Bounds from concavity in the mass-imbalanced Hubbard model on a chain with triangles, four-rings, hexagons and five sites per cell at n = 1

Spin-½ electrons move on an infinite one-dimensional lattice with sites A, B, C, D and E in each cell. Each cell's bonds, with the far end's cell offset in brackets, are of four types:
  α: A–B
  β: A–C, A–E, B–C, B–E
  γ: C–D, D–E
  δ: A–D(1), D–B(1)
Coordination numbers are 4 for A, B and D, and 3 for C and E.

  H = Σ_bonds [−t↑ T↑_ij − t↓ T↓_ij] + Σ_sites U d_i,

with T↑_ij = c†_i↑ c_j↑ + h.c., T↓_ij = c†_i↓ c_j↓ + h.c., n_i = n_i↑ + n_i↓ and d_i = n_i↑ n_i↓. Here t↑ = 1, t↓ = 0.4 and U = 3. There is n = 1 electron per site, with any magnetization, and e is the ground-state energy per site. What do energy bounds at other values of t↓ prove about w = ⟨∂H/∂t↓⟩ per site, in any ground state at t↓ = 0.4?

Bounds on e and w are rounded outwards (lower ones down, upper ones up). Gaps come from the printed numbers.

Here w = −0.2⟨T↓_ij on α bonds⟩ − 0.8⟨T↓_ij on β bonds⟩ − 0.4⟨T↓_ij on γ bonds⟩ − 0.4⟨T↓_ij on δ bonds⟩, averaged over equivalent terms. The ground state at t↓ = 0.4 is a trial state at any other t↓, so e(t↓) ≤ e(0.4) + (t↓ − 0.4)w. A lower bound at a larger t↓ therefore limits w from below, and one at a smaller t↓ from above.

Lower bounds come from Anderson's argument. In a symmetry-averaged state equivalent terms have equal means, so one cell of H − μ Σ n_i has the same mean as any cluster operator h with the same total coefficient for each type of term. That mean is at least the lowest level of h over all particle numbers, or the sum of these if several clusters share h. The equivalent sites are A ~ B and C ~ E. The coefficients are optimized on the sites A0 B0 C0 D0 (I) and A0 B0 C0 D1 (II), and then on A0 D0 A1 B1 C1 D1 E1 B2, there with T_ij and S_i·S_j allowed on further pairs (T_ij = Σ_σ (c†_iσ c_jσ + h.c.) and S_i the spin at i), in 35 s a point. Sites are named by position, so B1 is site B of cell 1. Upper bounds are from matrix-product states of bond dimension up to 56. The gap between the two is given relative to the energy that the upper bound gains over uncorrelated sites, filled at random so as to minimize just the on-site terms. These have energy 0.

At t↓ = 0.4, with sites numbered from 1 as listed, the coefficients on four sites, at μ = 1.53, round to
  h on I = −0.09 T↓_12 − 1.04(T↓_13 + T↓_23)/2 − 0.8 T↓_34 − 0.09 T↑_12 − 2.63(T↑_13 + T↑_23)/2 − 2 T↑_34 + 5.93 d_3 + 1.44 d_4 − 0.17(n_1 + n_2)/2 − 2.94 n_3 − 0.76 n_4.
  h on II = −0.31 T↓_12 − 0.49 T↓_13 − 0.07 T↓_23 − 0.8 T↓_14 − 0.91 T↑_12 − 1.31 T↑_13 − 0.06 T↑_23 − 2 T↑_14 + 5.99 d_1 + 0.01 d_2 + 0.07 d_3 + 1.56 d_4 − 2.85 n_1 − 0.04 n_2 − 0.12 n_3 − 0.77 n_4.
With 0, 1, 2, … electrons the lowest levels are about 0.00, −4.71, −6.02, −6.280, −6.280, −6.275, −6.270, −5.07, −0.37 on I; 0.00, −4.51, −5.70, −5.899, −5.902, −5.898, −5.865, −4.62, 0.07 on II. The proved minima give e ≥ [−6.2803 − 5.9019 + 1.53 × 5]/5 ≥ −0.907. A separate certificate, not shown, has less rounded coefficients, and its own minima over all particle numbers give −0.906.

At t↓ = 0.8, the coefficients on four sites, at μ = 1.47, round to
  h on I = −0.11 T↓_12 − 2.12(T↓_13 + T↓_23)/2 − 1.6 T↓_34 − 0.11 T↑_12 − 2.64(T↑_13 + T↑_23)/2 − 2 T↑_34 + 5.99 d_3 + 1.42 d_4 − 0.22(n_1 + n_2)/2 − 2.82 n_3 − 0.74 n_4.
  h on II = −0.69 T↓_12 − T↓_13 − 0.08 T↓_23 − 1.6 T↓_14 − 0.89 T↑_12 − 1.28 T↑_13 − 0.08 T↑_23 − 2 T↑_14 + 6 d_1 + 0.01 d_3 + 1.58 d_4 − 2.67 n_1 − 0.05 n_2 − 0.12 n_3 − 0.73 n_4.
The levels are about 0.00, −4.64, −6.93, −7.218, −7.218, −7.218, −7.216, −4.98, −0.15 on I; 0.00, −4.35, −6.41, −6.609, −6.608, −6.602, −6.597, −4.37, 0.45 on II. The proved minima give e ≥ [−7.2177 − 6.6093 + 1.47 × 5]/5 ≥ −1.296. A separate certificate with less rounded coefficients gives −1.295.

The table's other lower bounds, including all those on 8 sites, come from separate certificates that are not shown. Unless stated otherwise, what follows uses the better lower bound in each row.
t↓ | lower bound, 4 sites | lower bound, 8 sites | upper bound | gap
0 | −0.589 | −0.410 | – | –
0.1 | −0.641 | −0.436 | – | –
0.2 | −0.723 | −0.481 | −0.422 | 14%
0.3 | −0.813 | −0.534 | – | –
0.4 | −0.906 | −0.591 | −0.518 | 14%
0.6 | −1.098 | −0.716 | – | –
0.8 | −1.295 | −0.851 | −0.761 | 12%
1.2 | −1.700 | −1.144 | – | –
1.6 | −2.112 | −1.451 | – | –

The chords from t↓ = 0.4 are:
  to 0: w ≤ (−0.518 + 0.410)/0.4 ≤ −0.270
  to 0.1: w ≤ (−0.518 + 0.436)/0.3 ≤ −0.273
  to 0.2: w ≤ (−0.518 + 0.481)/0.2 ≤ −0.185
  to 0.3: w ≤ (−0.518 + 0.534)/0.1 ≤ 0.160
  to 0.6: w ≥ (−0.716 + 0.518)/0.2 ≥ −0.990
  to 0.8: w ≥ (−0.851 + 0.518)/0.4 ≥ −0.833
  to 1.2: w ≥ (−1.144 + 0.518)/0.8 ≥ −0.783
  to 1.6: w ≥ (−1.451 + 0.518)/1.2 ≥ −0.778
So −0.778 ≤ w ≤ −0.273, from t↓ = 1.6 and 0.1. The trial state has −0.537 (uncertified). With four sites the range is −1.329 to 0.178. The short chord to 0.6 is not the best, and over so small a step the gap 0.073 amounts to 0.37 in w.

At t↓ = 0.2 the best chords go to 0.8 and 0: w ≥ (−0.851 + 0.422)/0.6 ≥ −0.715 and w ≤ (−0.422 + 0.410)/0.2 ≤ −0.060, against −0.407 in the trial state.
At t↓ = 0.8 the best chords go to 1.6 and 0.2: w ≥ (−1.451 + 0.761)/0.8 ≥ −0.863 and w ≤ (−0.761 + 0.481)/0.6 ≤ −0.466, against −0.650 in the trial state.
These two ranges overlap, so they do not prove that w changes at all. Concavity also fills in the table: e(0.5) is at least the average of −0.591 and −0.716, so at least −0.654, and at most −0.518 + 0.1 × (−0.273) ≤ −0.545.